Quantum free energy of a uniaxial quartic trap at T = 1/2

With ħ and Boltzmann's constant 1, H = (p_x² + p_y² + p_z²)/2 + V on the whole of space, and V = 2x² + 2y² + (1/4)(x² + y² + z²)². Bound F = −T ln Z, where Z = tr e^(−H/T).

Bounds are rounded outwards (lower ones down, upper ones up), and the gaps between them come from the printed numbers, unless stated otherwise.

Expanded, V = (1/4)x⁴ + (1/2)x²y² + (1/2)x²z² + (1/4)y⁴ + (1/2)y²z² + (1/4)z⁴ + 2x² + 2y².

Take a Gaussian state centred at 0 with covariances [2/9, 0, 0; 0, 2/9, 0; 0, 0, 4/9] in position and [6/5, 0, 0; 0, 6/5, 0; 0, 0, 4/5] in momentum. By Wick, ⟨x⁴⟩ = 4/27, ⟨x²y²⟩ = 4/81, ⟨x²z²⟩ = 8/81, ⟨y⁴⟩ = 4/27, ⟨y²z²⟩ = 8/81, ⟨z⁴⟩ = 16/27, ⟨x²⟩ = 2/9 and ⟨y²⟩ = 2/9, so ⟨H⟩ = 8/5 + 1/27 + 2/81 + 4/81 + 1/27 + 4/81 + 4/27 + 4/9 + 4/9 = 1148/405. The covariances' product has eigenvalues (n + ½)² = 4/15, 4/15, 16/45, and those Bose occupations give the entropy S = Σ[(n + 1)ln(n + 1) − n ln n] ≈ 0.4940. Any state has ⟨H⟩ − TS ≥ F (Gibbs–Bogoliubov), so F ≤ 2.5876.

Oscillator states |n,m,l⟩ of frequencies 7/3, 7/3 and 4/3 have ⟨H⟩ ≈ 0.068878n² + 0.091837nm + 0.16071nl + 0.068878m² + 0.16071ml + 0.21094l² + 2.2190n + 2.2190m + 1.0383l + 2.6348, whose lowest values are 2.635, 3.884, 4.923, 4.923, 5.555, 6.333, 6.333. By Peierls's inequality their Boltzmann factors sum to at most Z, so all those with n, m, l ≤ 9 together give F ≤ 2.5839.

From below, V = (5/2)x² + (5/2)y² + (1/2)z² − 1/4 + P with P = (1/4)(x² + y² + z² − 1)² ≥ 0. Dropping P lowers every level, and leaves a harmonic well with floor −1/4 and ω² = 1, 5, 5. The floor plus Σ T ln(2 sinh(ω/2T)), about −0.25000 + 0.42729 + 1.11229 + 1.11229, gives F ≥ 2.4018.

Another split, picked for its gap in a larger basis, is V = (9/2)x² + (9/2)y² + (5/2)z² − 25/4 + P with P = (1/4)(x² + y² + z² − 5)². Now keep P, and let Π project on the harmonic well's states of few quanta. The levels of ΠHΠ bound F from above. Replacing P by the smaller PΠ(ΠPΠ)⁻¹ΠP (Bazley–Fox) bounds it from below, and changes only finitely many harmonic levels, so the rest sum exactly. Gaps are relative to the estimated mean energy above V's minimum, Δ ≈ 2.78.
quanta | states | F ≥ | F ≤ | gap/Δ | time
1 | 4 | 1.736 | 2.814 | 39% | <0.01 s
2 | 10 | 2.502 | 2.606 | 3.7% | <0.01 s
3 | 20 | 2.566 | 2.582 | 0.58% | 0.01 s
4 | 35 | 2.5719 | 2.5732 | 0.047% | 0.03 s
6 | 84 | 2.572209 | 2.572294 | 0.0031% | 0.09 s
8 | 165 | 2.5722152 | 2.5722223 | 0.00026% | 0.2 s
11 | 364 | 2.5722159 | 2.5722162 | 1.1×10⁻⁵% | 1 s
With 20 states the first levels lie in [2.62, 2.64], [3.84, 3.87], [4.911, 4.919], [4.911, 4.919], [5.10, 5.81], [6.00, 6.59], [6.00, 6.59]. With the first split, 84 states would leave an unrounded gap of 0.041% of Δ. That split's harmonic bound beats the first row's lower bound.

These are the bounds on F over a range of temperatures, with each simple method's parameters chosen anew.
T | harmonic: F ≥ | 364 states | Gaussian: F ≤ | Peierls: F ≤
1 | 1.845 | [2.107, 2.108] | 2.146 | 2.137
1/2 | 2.401 | [2.572, 2.573] | 2.588 | 2.584
1/4 | 2.481 | [2.623, 2.624] | 2.635 | 2.634
1/8 | 2.486 | [2.625, 2.626] | 2.635 | 2.635